23 particles with the Coulomb repulsion 1/r in a periodic 3D cell

23 identical classical particles lie in a periodic cell of volume 23, which is the primitive cell of an fcc lattice. They and their images interact by v(r) = 1/r, in a uniform neutralizing background. Enclose e₀, the least value of the energy per particle e.

Bounds are rounded outwards (lower ones down, upper ones up). Gaps come from the printed bounds.

The edges are 3.192, 3.192, 3.192, and the wave exp(2πik·x) with indices (n₁ n₂ n₃) has k² = q/20.379, where q = 3n₁² + 3n₂² + 3n₃² − 2n₁n₂ − 2n₁n₃ − 2n₂n₃. Take Ewald's split v = s + w with s = erfc(√π r)/r, and let a hat denote the Fourier transform. Then e = b + ½ Σ s(r) + ½ Σ m ŵ(k). The first sum is over a particle's partners and images, averaged over particles, and the second over k ≠ 0, with m = |Σ exp(2πik·x)|²/529. The constant is b = [−ŝ(0) − w(0)]/2 = −1.5. Both sums are nonnegative, and a particle's own images give 2.31×10⁻¹⁵, so e₀ ≥ −1.5000.

A Bravais lattice fits if its reciprocal basis has integer indices with determinant ±23. The best found are:
basis | q | first three r (partners) | ½ Σ s | ½ Σ m ŵ | e, at most
(1 3 1) (2 −1 −1) (1 0 3) | 19, 24, 24 | 0.972 (2), 1.029 (2), 1.161 (2) | 0.0335 | 0.0375 | −1.4290
(2 −1 0) (2 3 1) (1 0 3) | 19, 20, 24 | 0.951 (2), 1.029 (2), 1.057 (2) | 0.037764 | 0.042543 | −1.4196
(1 −1 −2) (2 −1 1) (3 3 1) | 20, 20, 27 | 0.899 (2), 1.102 (2), 1.136 (2) | 0.0398 | 0.0415 | −1.4187
(1 1 3) (2 −1 1) (2 3 0) | 19, 20, 27 | 0.91 (2), 1.084 (2), 1.102 (2) | 0.0393 | 0.0423 | −1.4184
The best of 304 numerical descents is lower by 0.0084. A particle's nearest partners average 9.13 at 1.00–1.19, 1.3 at 1.21–1.25, 0.35 at 1.26–1.27, 1.13 at 1.28–1.33, 0.52 at 1.35 and 0.087 at 1.37, and its verified energy gives e₀ ≤ −1.4374.

Following Delsarte and Yudin, move a function g(x) = Σ g_k cos(2πk·x)/23 from the first sum to the second. Both stay nonnegative if g lies below s summed over images and g_k ≥ −ŵ(k), and the bound rises by [g₀ − g(0)]/2. Linear programs find g, and Taylor bounds on boxes prove the inequality. Gaps are relative to the 0.0626 between b and the upper bound. Unused waves have g_k = 0, so their ½ Σ m ŵ is dropped, which is listed for the best trial on the same scale. The relaxed (dual) optimum can give an unused wave an impossible m ≤ −0.002, and the first with k² < 5.5 is named.
q up to | waves | lower bound | gap | dropped | violated | seconds
4 | 14 | −1.4934 | 89% | 53% | m(2 1 1) = −0.25 | 0.1
12 | 58 | −1.4786 | 66% | 51% | m(2 2 0) = −0.55 | 0.3
24 | 136 | −1.4689 | 50% | 16% | m(4 3 2) = −0.017 | 0.5
48 | 338 | −1.4470 | 15% | under 0.1% | m(4 4 1) = −0.050 | 0.8
72 | 644 | −1.4466 | 15% | under 0.1% | m(6 4 4) = −0.075 | 1.3
99 | 1036 | −1.4466 | 15% | under 0.1% | m(7 5 4) = −0.063 | 4.3
So −1.4466 ≤ e₀ ≤ −1.4374.

Some waves of the best certificate, with m averaged over those related by symmetry (uncertified; 0 means zero within the solvers' tolerance):
indices | number | q | k | ŵ | ŵ + g_k | m, relaxed | m, trial
(1 1 1) | 8 | 3 | 0.384 | 1.36 | 1.39 | 0 | 1×10⁻⁵
(1 1 0) | 6 | 4 | 0.443 | 0.875 | 0.894 | 0 | 4×10⁻⁶
(2 1 1) | 12 | 8 | 0.627 | 0.236 | 0.231 | 0 | 0.0003
(2 2 1) | 24 | 11 | 0.735 | 0.108 | 0.0962 | 0 | 0.0002
(2 2 2) | 8 | 12 | 0.767 | 0.0850 | 0.0719 | 0 | 0.0015
(2 2 0) | 6 | 16 | 0.886 | 0.0344 | 0.0218 | 0 | 0.0002
(3 2 2) | 24 | 19 | 0.966 | 0.0182 | 0.00735 | 0 | 0.023
(3 2 1) | 24 | 20 | 0.991 | 0.0149 | 0.0052 | 0 | 0.012
(3 3 2) | 24 | 24 | 1.085 | 0.00668 | 0 | 0.14 | 0.19
(3 3 1) | 24 | 27 | 1.151 | 0.00374 | 0 | 0.21 | 0.12
(3 3 3) | 8 | 27 | 1.151 | 0.00374 | 0 | 0.38 | 0.19
(4 2 2) | 12 | 32 | 1.253 | 0.00146 | 0 | 0.16 | 0.10
(4 3 2) | 48 | 35 | 1.311 | 0.000841 | 0.00011 | 0 | 0.012
Over all waves, and from unrounded values, the trial's ½ Σ (ŵ + g_k) m is 56% of the gap, with 22% from (3 2 2), and its pairs' s − g is the rest.

The infinite bcc crystal has e = −1.4442. That lies within the enclosure, so no frustration is proved.